# A lower bound from separate bonds, with squares for the couplings between them: 8 electrons in 6 orbitals of formic anhydride with its C2–O3–C4–O5 dihedral at 0°

Formic anhydride (C₂H₂O₃, SMILES O=COC=O, with its heavy atoms numbered from the left), with its C2–O3–C4–O5 dihedral at 0°. Bond lengths in Å: C4–O5 1.18; C4–H7 1.10. We keep 8 electrons in 6 atom-centred combinations of RHF/6-31G* orbitals, and freeze the other 30. They are 1 = sp(O5), 2 = sp(C4→H7), 3 = s(H7), 4 = p(O3), 5 = p(C4), 6 = p(O5). Only the Coulomb integrals (pp|qq) and the larger exchange integrals (pq|pq) are kept, and the mean field of the others is included in h.

H = Σ h_pq E_pq + ½ Σ (pq|rs) (E_pq E_rs − δ_qr E_ps), where E_pq = a†_p↑ a_q↑ + a†_p↓ a_q↓. It is defined by these rounded integrals, in units of 10 millihartree, with h_pq = h_qp and (pq|rs) = (qp|rs) = (rs|pq). Any others are zero.
h11 = −387, h22 = −329, h33 = −247, h44 = −283, h55 = −316, h66 = −359, h12 = 4, h13 = −2, h23 = −42, h45 = −13, h46 = 2, h56 = −18
(11|11) = 89, (11|22) = 31, (11|33) = 23, (11|44) = 20, (11|55) = 33, (11|66) = 74, (22|22) = 85, (22|33) = 50, (22|44) = 33, (22|55) = 64, (22|66) = 36, (33|33) = 79, (33|44) = 24, (33|55) = 38, (33|66) = 25, (44|44) = 75, (44|55) = 34, (44|66) = 22, (55|55) = 65, (55|66) = 39, (66|66) = 82
(16|16) = 11, (25|25) = 8

Proved bounds are rounded outwards, the gaps between them come from the printed numbers, and a number after “at most” is rounded up. Means, estimates and other approximate numbers below are rounded one at a time, so a list of them can miss its exact total in the last digit, and one that shows as zero may just be small. The bounds and gains that are used to compare choices come from unrounded coefficients, so a proof with rounded ones can differ from them. Choices that are combined are tuned again together, so their gains do not simply add.

The aim is to bound the lowest energy E of 8 electrons from below, while solving nothing larger than two orbitals. Write E12 for E_pq with p = 1 and q = 2, n1 = E11, T12 = E12 + E21, d1 = n1 (n1 − 1)/2 for double occupation, and |X|² = X†X.

An exchange integral K = (pq|pq) contributes −½ K n_p n_q − 2K S_p·S_q + K P_pq to H, where S_p is the spin in orbital p and P_pq = (E_pq² + E_qp²)/2 moves a pair. Between fragments, count its first term as part of the Coulomb repulsion.

## Choosing the fragments

Keep together pairs of orbitals that form bonds in the Hartree–Fock state, and give each fragment the number of electrons that it has there, rounded:
A: orbital 1, with two electrons
B: orbitals 2 and 3, joined by h23 = −42, with two electrons
C: orbital 4, with two electrons
F: orbitals 5 and 6, joined by h56 = −18, with two electrons
Solving each bond in the mean field of the rest gives occupations near m = (2, 1.1, 0.9, 2, 0.7, 1.3). The potential that these put on each orbital from the other fragments is (206.95, 216.8, 153.1, 150.3, 234.2, 243.1). Measure each fragment's excess of electrons Q, and each bond's dipole D, from them:
QA = n1 − 2, QB = n2 + n3 − 2, QC = n4 − 2, QF = n5 + n6 − 2
DB = (n2 − n3)/2 − 0.1, DF = (n5 − n6)/2 + 0.3

Then, with the mean field's double counting as the constant,
H = −785.37 + HA + HB + HC + HF + W + 4 T12 − 2 T13 − 13 T45 + 2 T46 − 22 S1·S6 + 11 P16 − 16 S2·S5 + 8 P25
HA = −180.05 n1 + 89 d1
HB = −112.2 n2 − 93.9 n3 + 85 d2 + 79 d3 + 50 n2 n3 − 42 T23
HC = −132.7 n4 + 75 d4
HF = −81.8 n5 − 115.9 n6 + 65 d5 + 82 d6 + 39 n5 n6 − 18 T56
W = 27 QA QB + 20 QA QC + 50.75 QA QF + 8 QA DB − 35.5 QA DF + 28.5 QB QC + 39.75 QB QF + 18.5 QB DF + 28 QC QF + 9 QC DB + 12 QC DF + 16.5 QF DB + 11 DB DF

## A trial state

Each bond's lowest singlet comes from a 3 × 3 matrix. With the electrons created in the order of their orbitals, up before down, the fragments' states are close to
φA = |2⟩, with ⟨HA⟩ ≈ −271.10
φB = 48|20⟩ + 50|↑↓⟩ − 50|↓↑⟩ + 36|02⟩, with ⟨HB⟩ ≈ −226.54 and ⟨DB²⟩ ≈ 0.41
φC = |2⟩, with ⟨HC⟩ ≈ −190.40
φF = 20|20⟩ + 48|↑↓⟩ − 48|↓↑⟩ + 50|02⟩, with ⟨HF⟩ ≈ −184.76 and ⟨DF²⟩ ≈ 0.31
From the unrounded means, their product Φ has an energy of about −1658.17. Mixing in a little of what the couplings do to it, in amounts that are tuned numerically with the whole of H, gives
ψ = (1 − 0.06 DB DF − 0.03 E21 + 0.02 E31 + 0.22 E54 − 0.06 E64) Φ
and summing exactly over its determinants shows that E ≤ −1663.51.

## A first bound

Each T lies between −2 and 2, so the hops between fragments contribute at least −42. Each P_pq − 2 S_p·S_q is at least −1, as its two parts act on different occupations, so the exchange contributes at least −19. W has only cross terms, and since 2xy ≥ −x² − y², it becomes a sum of squares once enough of each Q² and D² is added. What is added is subtracted from that fragment's Hamiltonian. The amounts are tuned numerically. A Q² costs nothing so long as the fragment still prefers its own number of electrons, but a D² costs its mean value, so the tuning keeps those small.

Completing squares exactly, with the last Q eliminated, confirms that
W + 61.4 QA² + 51 QB² + 41.2 QC² + 29.7 QF² + 7.5 DB² + 15.9 DF² ≥ 0.
Subtract from each fragment's Hamiltonian all the terms that were added for it to complete squares, and also μQ, with μ = −12, which changes nothing as the Q add up to zero. Its lowest levels with each number of electrons, rounded down, are then these.

| fragment | 0 | 1 | 2 | 3 | 4 |
| --- | --- | --- | --- | --- | --- |
| A | −269.60 | −253.45 | −271.10 | none | none |
| B | −228.08 | −210.84 | −229.66 | −210.45 | −228.28 |
| C | −188.80 | −185.90 | −190.40 | none | none |
| F | −144.24 | −167.75 | −190.10 | −186.55 | −188.64 |

Adding the lowest of each gives E ≥ −785.37 − 42 − 19 − 271.1 − 229.66 − 190.4 − 190.1 = −1727.63.

The lower bound is at most 64.12 below the upper bound. Evaluating each nonnegative part in ψ shows where that slack lies.

| part | slack |
| --- | --- |
| the bound on the hops | 32.60 |
| the bound on the exchange | 19.00 |
| the quadratic form | 11.24 |
| fragment A, above its lowest level | 0.04 |
| fragment B, above its lowest level | 0.16 |
| fragment C, above its lowest level | 0.36 |
| fragment F, above its lowest level | 0.71 |
| rounding of the total and of the rows above | 0.01 |

## What to improve

The couplings lower the energy from Φ to ψ by only about 5.34, as they act at second order, while this bound pays for them at first order. The cure is to use squares whose large part gives zero on Φ.

For the hops, it may help to use each bond's bonding and antibonding orbitals, which are nearly full and nearly empty unless the bond is stretched. Name them after the bond, with a star for antibonding. Before normalizing, simple ones are
B = (1, 1) and B* = (1, −1) on orbitals 2 and 3, with ⟨nB*⟩ ≈ 0.02 in φB
F = (3, 4) and F* = (4, −3) on orbitals 5 and 6, with ⟨nF*⟩ ≈ 0.06 in φF
Between the normalized orbitals, the hops are
(2/√2) T(1, B) + (6/√2) T(1, B*) − 6.2 T(4, F) − 11.6 T(4, F*)

With the best coefficients, better squares would gain this much (computed, not proved).

| better squares for | gain |
| --- | --- |
| the hops as they stand | 32.97 |
| the hops in terms of bonding and antibonding orbitals | 32.25 |
| the exchange | 16.47 |
| the dipoles | 7.69 |

Combined with the exchange and the dipoles, the two ways of treating the hops would gain about 60.55 and 59.39 in all, when tuned together. Treat the hops as they stand, the exchange and the dipoles.

Besides rounding, two things can make a proof fall short: its tuning leaves safety margins, and it doesn't split a coupling between two fragments if either unrounded part would be under a fifth of it.

## Squares for the charge transfer

Let [Q > 0] and [Q < 0] project on too many and too few electrons in the fragment of orbital p. Removing an electron from p either starts from Q > 0 or ends at Q < 0, so, summing over spin,
|α a_p [Q > 0] + τ a_q|²/α + |α′ a_p† [Q < 0] − τ a_q†|²/α′ = τ T_pq + α n_p [Q > 0] + (τ²/α) n_q + α′ (2 − n_p) [Q < 0] + (τ²/α′)(2 − n_q).
The terms with α and α′ act only on ionized fragments, whose levels have room to come down. A hop's coefficient can be split into a part τ for each of its ends, to use the room in both fragments. With tuned values, and rounding up,
4 T12 + 18(2 − n1) [QA < 0] + 0.89(2 − n2) ≥ 0
−2 T13 + 10(2 − n1) [QA < 0] + 0.4(2 − n3) ≥ 0
−13 T45 + 41.7(2 − n4) [QC < 0] + 4.06(2 − n5) ≥ 0
2 T46 + 4.7(2 − n4) [QC < 0] + 0.86(2 − n6) ≥ 0

## Squares for the exchange

The spin S_p of one orbital in a bond turns the bond's singlet into its triplet. So does the anti-Hermitian spin current S_pq − S_qp, where S_pq = ½ a_p† σ a_q with σ the Pauli matrices. A combination Y of the two annihilates the singlet if, apart from its sign, the current's coefficient is the covalent amplitude divided by the sum of the ionic ones. Rounding that gives
Y2 = S2 − 0.6(S23 − S32)
Y6 = S6 + 0.69(S56 − S65)

The spin of a filled or empty orbital gives zero on Φ as it is, so there Y_p = S_p. For a spin S_r in another fragment, summing over components, |α Y_p + ½ τ S_r|²/α = τ S_p·S_r + α |Y_p|² + (τ²/4α) S_r², and α can grow until an excited level of p's fragment comes down to its ground state. With tuned values, and rounding up,
−22 S1·S6 + 7.21|Y6|² + 16.8 S1² ≥ 0
−16 S2·S5 + 55|Y2|² + 1.17 S5² ≥ 0

Removing a pair from orbital p, with b_p = a_p↓ a_p↑, either starts from Q > 0 in its fragment or ends at Q < −1. With brackets for the projectors on these, and e_p = 1 − n_p + d_p for an empty orbital, the squares |α b_p [Q > 0] + τ b_q|²/α + |α′ b_p† [Q < −1] + τ b_q†|²/α′ give, after rounding up,
11 P16 + 24.3 e1 [QA < −1] + 4.98 e6 ≥ 0
8 P25 + 46 d2 [QB > 0] + 1.4 d5 + 115 e2 [QB < −1] + 0.56 e5 ≥ 0

## Squares for the dispersion

Give half of each product of two dipoles to each of its bonds. The terms of W with a dipole are then Σ D V, where the fields are
VB = 8 QA + 9 QC + 16.5 QF + 5.5 DF
VF = −35.5 QA + 18.5 QB + 12 QC + 5.5 DB
D doesn't vanish on a bond's state φ, but the anti-Hermitian current E_pq − E_qp excites φ in nearly the same way. So R = D + y (E_pq − E_qp) nearly annihilates it, when y minimizes the length of Rφ:
RB = DB − 0.41(E23 − E32), with ⟨|RB|²⟩ ≈ 0.001 in φB
RF = DF − 0.33(E56 − E65), with ⟨|RF|²⟩ ≈ 0.011 in φF
The current drops out of the cross term of the square w |R + V/2w|² = w |R|² + D V + V²/4w, because it commutes with V. That replaces D V by −V²/4w, a polarization energy, and subtracts w |R|² from the bond's Hamiltonian. So w can grow until that brings one of the bond's other levels down to φ. Tuning all the coefficients together gives w = 32.1 for B and w = 27.1 for F. What is left of W is its terms with two Q, which we call W′.

## The improved bound

Completing squares exactly, with the last Q eliminated, confirms that
W′ − VB²/128.4 − VF²/108.4 + 44.6 QA² + 24.8 QB² + 6.3 QC² + 24.5 QF² + 0.9 DB² + 0.6 DF² ≥ 0.
Subtract from each fragment's Hamiltonian all the terms that were added for it to complete squares, and also μQ, with μ = −5, which changes nothing as the Q add up to zero. Its lowest levels with each number of electrons, rounded down, are then these.

| fragment | 0 | 1 | 2 | 3 | 4 |
| --- | --- | --- | --- | --- | --- |
| A | −268.70 | −270.25 | −271.10 | none | none |
| B | −227.11 | −210.79 | −228.24 | −226.49 | −183.73 |
| C | −128.00 | −190.40 | −190.40 | none | none |
| F | −125.88 | −168.27 | −192.19 | −191.24 | −184.30 |

Adding the lowest of each gives E ≥ −785.37 − 271.1 − 228.24 − 190.4 − 192.19 = −1667.3.

The lower bound is at most 3.79 below the upper bound. Evaluating each nonnegative part in ψ shows where that slack lies.

| part | slack |
| --- | --- |
| the squares for T12 | 0.49 |
| the squares for T13 | 0.28 |
| the squares for T45 | 0.35 |
| the squares for T46 | 0.10 |
| the squares for S1·S6 | 0.12 |
| the squares for P16 | 0.24 |
| the squares for S2·S5 | 0.55 |
| the squares for P25 | 0.35 |
| the square with RB | 0.11 |
| the square with RF | 0.45 |
| the quadratic form | 0.47 |
| fragment A, above its lowest level | 0.00 |
| fragment B, above its lowest level | 0.10 |
| fragment C, above its lowest level | 0.00 |
| fragment F, above its lowest level | 0.17 |
| rounding of the total and of the rows above | 0.01 |

## Result

So −1667.30 ≤ E ≤ −1663.51 is proved for this Hamiltonian. The window is 3.79 wide (about 38 millihartree). Diagonalizing in floating point gives E ≈ −1664.01, which isn't part of the proof.

# The same method for 8 electrons in 6 orbitals of formic anhydride with its C2–O3–C4–O5 dihedral at 90°

Formic anhydride (C₂H₂O₃, SMILES O=COC=O, with its heavy atoms numbered from the left), turned about its O3–C4 bond so that the dihedral C2–O3–C4–O5 is 90° (from 0°). Bond lengths in Å: C4–O5 1.18; C4–H7 1.10. We keep 8 electrons in 6 atom-centred combinations of RHF/6-31G* orbitals, and freeze the other 30. They are 1 = sp(O5), 2 = sp(C4→H7), 3 = s(H7), 4 = p(O3), 5 = p(C4), 6 = p(O5). Only the Coulomb integrals (pp|qq) and the larger exchange integrals (pq|pq) are kept, and the mean field of the others is included in h. Off-diagonal elements of h that are smaller than 20 millihartree are dropped.

H = Σ h_pq E_pq + ½ Σ (pq|rs) (E_pq E_rs − δ_qr E_ps), where E_pq = a†_p↑ a_q↑ + a†_p↓ a_q↓. It is defined by these rounded integrals, in units of 10 millihartree, with h_pq = h_qp and (pq|rs) = (qp|rs) = (rs|pq). Any others are zero.
h11 = −385, h22 = −328, h33 = −248, h44 = −287, h55 = −311, h66 = −358, h12 = 4, h13 = −2, h23 = −42, h24 = 9, h56 = −18
(11|11) = 89, (11|22) = 31, (11|33) = 23, (11|44) = 20, (11|55) = 33, (11|66) = 74, (22|22) = 85, (22|33) = 50, (22|44) = 33, (22|55) = 63, (22|66) = 36, (33|33) = 79, (33|44) = 25, (33|55) = 38, (33|66) = 25, (44|44) = 73, (44|55) = 34, (44|66) = 23, (55|55) = 64, (55|66) = 39, (66|66) = 82
(16|16) = 11, (25|25) = 8

The aim is to bound the lowest energy E of 8 electrons from below, while solving nothing larger than two orbitals.

## Choosing the fragments

Keep together pairs of orbitals that form bonds in the Hartree–Fock state, and give each fragment the number of electrons that it has there, rounded:
A: orbital 1, with two electrons
B: orbitals 2 and 3, joined by h23 = −42, with two electrons
C: orbital 4, with two electrons
F: orbitals 5 and 6, joined by h56 = −18, with two electrons
Solving each bond in the mean field of the rest gives occupations near m = (2, 1.1, 0.9, 2, 0.7, 1.3). The potential that these put on each orbital from the other fragments is (206.95, 216.1, 155.1, 152.5, 233.1, 245.1). Measure each fragment's excess of electrons Q, and each bond's dipole D, from them:
QA = n1 − 2, QB = n2 + n3 − 2, QC = n4 − 2, QF = n5 + n6 − 2
DB = (n2 − n3)/2 − 0.1, DF = (n5 − n6)/2 + 0.3

Then, with the mean field's double counting as the constant,
H = −789 + HA + HB + HC + HF + W + 4 T12 − 2 T13 + 9 T24 − 22 S1·S6 + 11 P16 − 16 S2·S5 + 8 P25
HA = −178.05 n1 + 89 d1
HB = −111.9 n2 − 92.9 n3 + 85 d2 + 79 d3 + 50 n2 n3 − 42 T23
HC = −134.5 n4 + 73 d4
HF = −77.9 n5 − 112.9 n6 + 64 d5 + 82 d6 + 39 n5 n6 − 18 T56
W = 27 QA QB + 20 QA QC + 50.75 QA QF + 8 QA DB − 35.5 QA DF + 29 QB QC + 39.5 QB QF + 18 QB DF + 28.5 QC QF + 8 QC DB + 11 QC DF + 16 QF DB + 10 DB DF

## A trial state

Each bond's lowest singlet comes from a 3 × 3 matrix. With the electrons created in the order of their orbitals, up before down, the fragments' states are close to
φA = |2⟩, with ⟨HA⟩ ≈ −267.10
φB = 48|20⟩ + 50|↑↓⟩ − 50|↓↑⟩ + 35|02⟩, with ⟨HB⟩ ≈ −225.33 and ⟨DB²⟩ ≈ 0.40
φC = |2⟩, with ⟨HC⟩ ≈ −196.00
φF = 20|20⟩ + 47|↑↓⟩ − 47|↓↑⟩ + 50|02⟩, with ⟨HF⟩ ≈ −178.16 and ⟨DF²⟩ ≈ 0.31
From the unrounded means, their product Φ has an energy of about −1655.58. Mixing in a little of what the couplings do to it, in amounts that are tuned numerically with the whole of H, gives
ψ = (1 − 0.06 DB DF − 0.03 E21 − 0.07 E24 + 0.02 E31 + 0.03 E34) Φ
and summing exactly over its determinants shows that E ≤ −1656.71.

## A first bound

Each T lies between −2 and 2, so the hops between fragments contribute at least −30. Each P_pq − 2 S_p·S_q is at least −1, as its two parts act on different occupations, so the exchange contributes at least −19.

Completing squares exactly, with the last Q eliminated, confirms that
W + 60.7 QA² + 51 QB² + 42.9 QC² + 30.9 QF² + 6.8 DB² + 15.3 DF² ≥ 0.
Subtract from each fragment's Hamiltonian all the terms that were added for it to complete squares, and also μQ, with μ = −11, which changes nothing as the Q add up to zero. Its lowest levels with each number of electrons, rounded down, are then these.

| fragment | 0 | 1 | 2 | 3 | 4 |
| --- | --- | --- | --- | --- | --- |
| A | −264.80 | −249.75 | −267.10 | none | none |
| B | −226.07 | −209.09 | −228.15 | −209.37 | −227.67 |
| C | −193.60 | −188.40 | −196.00 | none | none |
| F | −146.98 | −164.66 | −183.30 | −178.73 | −182.58 |

Adding the lowest of each gives E ≥ −789 − 30 − 19 − 267.1 − 228.15 − 196 − 183.3 = −1712.55.

The lower bound is at most 55.84 below the upper bound.

| part | slack |
| --- | --- |
| the bound on the hops | 27.83 |
| the bound on the exchange | 19.00 |
| the quadratic form | 8.17 |
| fragment A, above its lowest level | 0.04 |
| fragment B, above its lowest level | 0.37 |
| fragment C, above its lowest level | 0.07 |
| fragment F, above its lowest level | 0.36 |

## What to improve

The couplings lower the energy from Φ to ψ by only about 1.13, as they act at second order, while this bound pays for them at first order.

For the hops, it may help to use each bond's bonding and antibonding orbitals, which are nearly full and nearly empty unless the bond is stretched. Before normalizing, simple ones are
B = (1, 1) and B* = (1, −1) on orbitals 2 and 3, with ⟨nB*⟩ ≈ 0.03 in φB
F = (3, 4) and F* = (4, −3) on orbitals 5 and 6, with ⟨nF*⟩ ≈ 0.06 in φF
Between the normalized orbitals, the hops are
(2/√2) T(1, B) + (6/√2) T(1, B*) + (9/√2) T(B, 4) + (9/√2) T(B*, 4)

With the best coefficients, better squares would gain this much (computed, not proved).

| better squares for | gain |
| --- | --- |
| the hops as they stand | 25.91 |
| the hops in terms of bonding and antibonding orbitals | 25.32 |
| the exchange | 16.62 |
| the dipoles | 7.22 |

Combined with the exchange and the dipoles, the two ways of treating the hops would gain about 52.40 and 51.89 in all, when tuned together. Treat the hops as they stand, the exchange and the dipoles.

## Squares for the charge transfer

With tuned values, and rounding up,
4 T12 + 20(2 − n1) [QA < 0] + 0.8(2 − n2) ≥ 0
−T13 + 5.8(2 − n1) [QA < 0] + 0.18(2 − n3) ≥ 0
−T13 + 7.6 n3 [QB > 0] + 0.14 n1 + 3.2(2 − n3) [QB < 0] + 0.32(2 − n1) ≥ 0
9 T24 + 47.7(2 − n4) [QC < 0] + 1.7(2 − n2) ≥ 0

## Squares for the exchange

The spin S_p of one orbital in a bond turns the bond's singlet into its triplet. So does the anti-Hermitian spin current S_pq − S_qp, where S_pq = ½ a_p† σ a_q with σ the Pauli matrices. A combination Y of the two annihilates the singlet if, apart from its sign, the current's coefficient is the covalent amplitude divided by the sum of the ionic ones. Rounding that gives
Y2 = S2 − 0.6(S23 − S32)
Y6 = S6 + 0.67(S56 − S65)

With tuned values, and rounding up,
−22 S1·S6 + 7.21|Y6|² + 16.8 S1² ≥ 0
−16 S2·S5 + 53|Y2|² + 1.21 S5² ≥ 0

Removing a pair from orbital p, with b_p = a_p↓ a_p↑, either starts from Q > 0 in its fragment or ends at Q < −1. With brackets for the projectors on these, and e_p = 1 − n_p + d_p for an empty orbital, the squares |α b_p [Q > 0] + τ b_q|²/α + |α′ b_p† [Q < −1] + τ b_q†|²/α′ give
11 P16 + 28.3 e1 [QA < −1] + 4.28 e6 ≥ 0
8 P25 + 35.6 d2 [QB > 0] + 1.8 d5 + 103 e2 [QB < −1] + 0.63 e5 ≥ 0

## Squares for the dispersion

The terms of W with a dipole are then Σ D V, where the fields are
VB = 8 QA + 8 QC + 16 QF + 5 DF
VF = −35.5 QA + 18 QB + 11 QC + 5 DB
D doesn't vanish on a bond's state φ, but the anti-Hermitian current E_pq − E_qp excites φ in nearly the same way. So R = D + y (E_pq − E_qp) nearly annihilates it, when y minimizes the length of Rφ:
RB = DB − 0.41(E23 − E32), with ⟨|RB|²⟩ ≈ 0.001 in φB
RF = DF − 0.34(E56 − E65), with ⟨|RF|²⟩ ≈ 0.010 in φF
Tuning all the coefficients together gives w = 30.5 for B and w = 27.5 for F.

## The improved bound

Completing squares exactly, with the last Q eliminated, confirms that
W′ − VB²/122 − VF²/110 + 42.6 QA² + 24.3 QB² + 6.7 QC² + 25.8 QF² + 0.8 DB² + 0.4 DF² ≥ 0.
Subtract from each fragment's Hamiltonian all the terms that were added for it to complete squares, and also μQ, with μ = −7, which changes nothing as the Q add up to zero. Its lowest levels with each number of electrons, rounded down, are then these.

| fragment | 0 | 1 | 2 | 3 | 4 |
| --- | --- | --- | --- | --- | --- |
| A | −264.94 | −266.51 | −267.38 | none | none |
| B | −226.28 | −217.25 | −228.11 | −227.23 | −179.92 |
| C | −136.20 | −195.90 | −196.00 | none | none |
| F | −124.63 | −159.71 | −179.77 | −179.02 | −173.12 |

Adding the lowest of each gives E ≥ −789 − 267.38 − 228.11 − 196 − 179.77 = −1660.26.

The lower bound is at most 3.55 below the upper bound.

| part | slack |
| --- | --- |
| the squares for T12 | 0.38 |
| the squares for T13 | 0.41 |
| the squares for T24 | 0.31 |
| the squares for S1·S6 | 0.03 |
| the squares for P16 | 0.23 |
| the squares for S2·S5 | 0.63 |
| the squares for P25 | 0.57 |
| the square with RB | 0.06 |
| the square with RF | 0.39 |
| the quadratic form | 0.33 |
| fragment A, above its lowest level | 0.00 |
| fragment B, above its lowest level | 0.09 |
| fragment C, above its lowest level | 0.00 |
| fragment F, above its lowest level | 0.12 |

## Result

So −1660.26 ≤ E ≤ −1656.71 is proved for this Hamiltonian. The window is 3.55 wide (about 36 millihartree). Diagonalizing in floating point gives E ≈ −1656.99, which isn't part of the proof.